Quantum Max Cut on a graph with 7 vertices and 13 edges

On 7 qubits, hᵢⱼ = (1 − SWAPᵢⱼ)/2 projects on a singlet. Bound the top eigenvalue λ of Σ hᵢⱼ over the 13 edges 1–2, 1–6, 2–3, 2–4, 3–4, 3–5, 3–6, 4–5, 4–6, 4–7, 5–6, 5–7, 6–7.

Bounds are rounded outwards (lower ones down, upper ones up). Percentages come from the printed bounds, and the share of λ that the matching achieves is rounded down.

Any state's score bounds λ from below. A maximum cut, {1,3,4,7} | {2,5,6}, misses 3–4, 4–7, 5–6, and scores 10/2 as a product state. Singlets on the matching 1–6, 3–5, 4–7 leave 1/4 on the other edges, and score 3 + 10/4 = 5.5.

From above, a star of d edges has Σh ≤ (d+1)/2, so the positive parts of 2⟨h⟩ − 1 form a fractional matching. Its dual, yᵢ + yⱼ ≥ 1 with y = 1/2 on every vertex, gives λ ≤ (13 + 3.5)/2 = 8.25.

Squares of Hermitian operators are nonnegative, and expand by h² = h and {hᵢⱼ, hᵢₖ} = (hᵢⱼ + hᵢₖ − hⱼₖ)/2.
  (7 − 4h₁₂ − 5h₁₆)² = 49 − 30h₁₂ − 35h₁₆ − 10h₂₆, weight 4
  (5 − 3(h₁₂ + h₂₄) − 2h₂₃)² = 25 − 13.5(h₁₂ + h₂₄) − 10h₂₃ − 3(h₁₃ + h₃₄) − 4.5h₁₄, weight 14
  (5 − 2(h₂₃ + h₃₄ + h₃₆) − 3h₃₅)² = 25 − 9(h₂₃ + h₃₄ + h₃₆) − 12h₃₅ − 2(h₂₄ + h₂₆ + h₄₆) − 3(h₂₅ + h₄₅ + h₅₆), weight 7
  (9 − 5(h₃₅ + h₅₇) − 4(h₄₅ + h₅₆))² = 81 − 32.5(h₃₅ + h₅₇) − 28(h₄₅ + h₅₆) − 10(h₃₄ + h₃₆ + h₄₇ + h₆₇) − 12.5h₃₇ − 8h₄₆, weight 5
  (7 − 3(h₁₆ + h₃₆ + h₄₆ + h₆₇) − 2h₅₆)² = 49 − 16.5(h₁₆ + h₃₆ + h₄₆ + h₆₇) − 12h₅₆ − 4.5(h₁₃ + h₁₄ + h₁₇ + h₃₄ + h₃₇ + h₄₇) − 3(h₁₅ + h₃₅ + h₄₅ + h₅₇), weight 10
  (3 − 2(h₂₃ + h₂₄ + h₃₄))² = 9 − 6(h₂₃ + h₂₄ + h₃₄), weight 18
  (3 − 2(h₃₅ + h₃₆ + h₅₆))² = 9 − 6(h₃₅ + h₃₆ + h₅₆), weight 5
  (3 − 2(h₄₅ + h₄₇ + h₅₇))² = 9 − 6(h₄₅ + h₄₇ + h₅₇), weight 20
  (3 − 2(h₄₆ + h₄₇ + h₆₇))² = 9 − 6(h₄₆ + h₄₇ + h₆₇), weight 16
The weighted sum is ≥ 0, with constant 4×49 + 14×25 + 7×25 + 5×81 + 10×49 + 18×9 + 5×9 + 20×9 + 16×9 = 2147. Dropping non-edges, each coefficient of −h should reach 311:
  1–2: 4×30 + 14×13.5 = 309, short by 2
  1–6: 4×35 + 10×16.5 = 305, short by 6
  2–3: 14×10 + 7×9 + 18×6 = 311
  2–4: 14×13.5 + 7×2 + 18×6 = 311
  3–4: 14×3 + 7×9 + 5×10 + 10×4.5 + 18×6 = 308, short by 3
  3–5: 7×12 + 5×32.5 + 10×3 + 5×6 = 306.5, short by 4.5
  3–6: 7×9 + 5×10 + 10×16.5 + 5×6 = 308, short by 3
  4–5: 7×3 + 5×28 + 10×3 + 20×6 = 311
  4–6: 7×2 + 5×8 + 10×16.5 + 16×6 = 315
  4–7: 5×10 + 10×4.5 + 20×6 + 16×6 = 311
  5–6: 7×3 + 5×28 + 10×12 + 5×6 = 311
  5–7: 5×32.5 + 10×3 + 20×6 = 312.5
  6–7: 5×10 + 10×16.5 + 16×6 = 311
Since h ≤ 1, λ ≤ (2147 + 18.5)/311 < 6.9631.

Diagonalization certifies 6.46856 ≤ λ ≤ 6.46857. Measured from the lower end, the stars are 28% off and these squares 7.6%. At level k of a hierarchy, a semidefinite program finds the best sum of squares of degree-k polynomials in Paulis or swaps:
  Pauli level 1 (21 moments): λ ≤ 8.5408, 32% off
  swap level 1 (126 moments): λ ≤ 6.5822, 1.8% off
  Pauli level 2 (126 moments): λ ≤ 6.5292, 0.94% off
  swap level 2 (231 moments, 2 s): λ ≤ 6.46857, <0.001% off

Uncertified ⟨h⟩ at swap level 1 (in brackets, the top eigenstate): 0.72 (0.66) on 1–2, 0.71 (0.69) on 1–6, 0.53 (0.58) on 2–3, 0.63 (0.72) on 2–4, 0.23 (0.01) on 3–4, 0.73 (0.67) on 3–5, 0.52 (0.56) on 3–6, 0.35 (0.58) on 4–5, 0.55 (0.62) on 4–6, 0.37 (0.07) on 4–7, 0.13 (0.04) on 5–6, 0.69 (0.70) on 5–7, 0.44 (0.54) on 6–7. The relaxation puts 7.716 on the 21 pairs within {1…7}, where a total spin ≥ 1/2 allows (7 − 1)(7 + 3)/8 = 7.5. That constraint alone gives 6.4987, closing 73% of the gap.

Total spin 7/2 scores 0. For each lower total spin S, the top eigenvalue, and its bound from swap level 1 with ⟨hS²⟩ = S(S+1)⟨h⟩ imposed:
  S = 5/2, irrep [6,1], dimension 7 − 1 = 6: 3.204; bound 3.204
  S = 3/2, irrep [5,2], dimension 21 − 7 = 14: 5.306; bound 5.352
  S = 1/2, irrep [4,3], dimension 35 − 21 = 14: 6.469; bound 6.497
Only S = 1/2 has a bound reaching λ.

By the printed squares alone, the matching achieves 5.5/6.9631 ≥ 78.9% of λ.